When does the finite-range well r³(1 − r³) first bind in the s wave? Pointwise and averaged bounds

Take H = −∇² − g v(r) (ħ = 1, mass ½) in the continuum in three dimensions, with v(r) = r³(1 − r³) for r < 1 and v = 0 beyond. Bound states with ℓ = 0 appear at g = g₁, g₂, …. Write the radial function at zero energy as f, and bound g₁ by iterating from f₀ = 1 − r/2. Compare the start 1 − r⁴/5, and the case of ℓ = 1.

Bounds are rounded outwards (lower ones down, upper ones up), and Temple's parameter ρ is rounded down. Errors and gaps come from the printed numbers.

Let h = Gf be the bounded solution of −h″ − 2h′/r = v f on r ≤ 1 with h′(1) = −h(1), which joins on to the radial function 1/r outside. G has a positive kernel and eigenvalues 1/gⱼ, so g₁ lies between the extremes of f/Gf for any positive f (Collatz–Wielandt). Put fₙ₊₁ = Gfₙ.

v f₀ = r³ − r⁴/2 − r⁶ + r⁷/2
f₁ = 17/360 − r⁵/30 + r⁶/84 + r⁸/72 − r⁹/180
f₀/f₁ has an interior minimum just above 14.58 at r ≈ 0.87, and has its maximum 1/(17/360) = 360/17 ≈ 21.176 at r = 0. Then f₂ is found in the same way, but not written out.

G is symmetric, so aᵢ₊ⱼ = ∫₀¹ r² v fᵢ fⱼ dr depends only on i + j, and each aₖ/aₖ₊₁ is a Rayleigh quotient above g₁.
a₀ = 1/6 − 1/7 + 1/32 − 1/9 + 1/10 − 1/44 = 2353/110880 ≈ 0.02122114
a₁ ≈ 0.0014161336, a₀/a₁ ≈ 14.98527
a₂ ≈ 0.000094648521, a₁/a₂ ≈ 14.96203
a₃ ≈ 6.3264220×10⁻⁶, a₂/a₃ ≈ 14.96083
a₄ ≈ 4.2286768×10⁻⁷, a₃/a₄ ≈ 14.96076

Temple's inequality needs a number ρ ≤ g₂. Here Tr G = ∫₀¹ r v dr = 3/40 = 0.075, so g₁ ≤ a₁/a₂ ≤ 14.97 gives g₂ ≥ 1/(3/40 − 1/14.97) ≥ 121. With ρ = 121, g₁ ≥ (ρaₖ₊₁ − aₖ)/(ρaₖ₊₂ − aₖ₊₁) if the numerator is positive, and k = 0 gives about 0.150131/0.0100363. The row for fₙ gives the extremes of fₙ₋₁/fₙ, and then Temple's lower and Rayleigh's upper bound from the unrounded moments up to a₂ₙ, each pair with its relative gap.

iterate | least ratio | greatest | gap/g₁ | Temple | Rayleigh | gap/g₁
f₁ | 14.58 | 21.2 | 44% | 14.9587 | 14.9621 | 0.023%
f₂ | 14.929 | 15.07 | 0.94% | 14.9607504 | 14.9607603 | 0.000066%

A validated node count gives 14.96075582 < g₁ < 14.96075584, and g₂ ≈ 244.7. Measured from the middle of that interval, the last step divided the least ratio's error by 12 and Rayleigh's by 300.

Starting instead from f₀ = 1 − r⁴/5:
v f₀ = r³ − r⁶ − r⁷/5 + r¹⁰/5
f₁ = 5/72 − r⁵/30 + r⁸/72 + r⁹/450 − r¹²/780
f₀/f₁ has an interior minimum just above 14.39 at r ≈ 0.34, and has its maximum (4/5)/(149/2925) = 2340/149 ≈ 15.705 at r = 1.
v f₁ = 5r³/72 − 5r⁶/72 − r⁸/30 + 17r¹¹/360 + r¹²/450 − r¹⁴/72 − 41r¹⁵/11700 + r¹⁸/780
f₂ = 69149/14851200 − r⁵/432 + 5r⁸/5184 + r¹⁰/3300 − 17r¹³/65520 − r¹⁴/94500 + r¹⁶/19584 + 41r¹⁷/3580200 − r²⁰/327600
f₁/f₂ has its minimum (5/72)/(69149/14851200) = 3094000/207447 ≈ 14.915 at r = 0, and has its maximum (149/2925)/(1171021/344594250) = 17553690/1171021 ≈ 14.990 at r = 1.
a₀ = 1/6 − 1/9 − 1/25 + 2/65 + 1/350 − 1/425 = 652/13923 ≈ 0.04682899
a₁ ≈ 0.0031279846, a₀/a₁ ≈ 14.97098
a₂ ≈ 0.00020907125, a₁/a₂ ≈ 14.96133
So a₁/a₂ gives g₁ ≤ 14.96134, an error of 0.0039% instead of 0.0090%, and f₁/f₂ lies between 14.914 and 14.991, a gap of 0.51% instead of 0.94%.

For ℓ = 1, the radial function is r f, −h″ − 4h′/r = v f with h′(1) = −3h(1), and aᵢ₊ⱼ = ∫₀¹ r⁴ v fᵢ fⱼ dr. From f₀ = 1 − 3r/4:
v f₀ = r³ − 3r⁴/4 − r⁶ + 3r⁷/4
f₁ = 1/90 − r⁵/40 + r⁶/72 + r⁸/88 − r⁹/144
f₀/f₁ has an interior minimum just above 52.9 at r ≈ 0.76, and has its maximum 1/(1/90) = 90 at r = 0.
v f₁ = r³/90 − r⁶/90 − r⁸/40 + r⁹/72 + 2r¹¹/55 − r¹²/48 − r¹⁴/88 + r¹⁵/144
f₂ = 98563/490089600 − r⁵/3600 + r⁸/7920 + r¹⁰/5200 − r¹¹/11088 − r¹³/5720 + r¹⁴/11424 + r¹⁶/26752 − r¹⁷/48960
f₁/f₂ has an interior minimum just above 54.2 at r ≈ 0.79, and has its maximum (1/90)/(98563/490089600) = 5445440/98563 ≈ 55.248 at r = 0.
a₀ = 1/8 − 1/6 + 9/160 − 1/11 + 1/8 − 9/208 = 371/68640 ≈ 0.005405012
a₁ = 3967/39907296 ≈ 0.00009940538, a₀/a₁ = 1078497/19835 ≈ 54.37343
a₂ ≈ 1.8303077×10⁻⁶, a₁/a₂ ≈ 54.31075
a₃ ≈ 3.3703581×10⁻⁸, a₂/a₃ ≈ 54.30603
a₄ ≈ 6.2062834×10⁻¹⁰, a₃/a₄ ≈ 54.30558
Tr G = 1/40 = 0.025 and g₁ ≤ a₁/a₂ ≤ 54.32 allow ρ = 151. Temple's quotient at f₂ is about (3.258933×10⁻⁶)/(6.001130×10⁻⁸), so the moments give 54.30532 ≤ g₁ ≤ 54.305580, while f₁/f₂ lies between 54.20 and 55.25. These gaps are 0.00048% and 1.9% of the node count's g₁ ≈ 54.3055.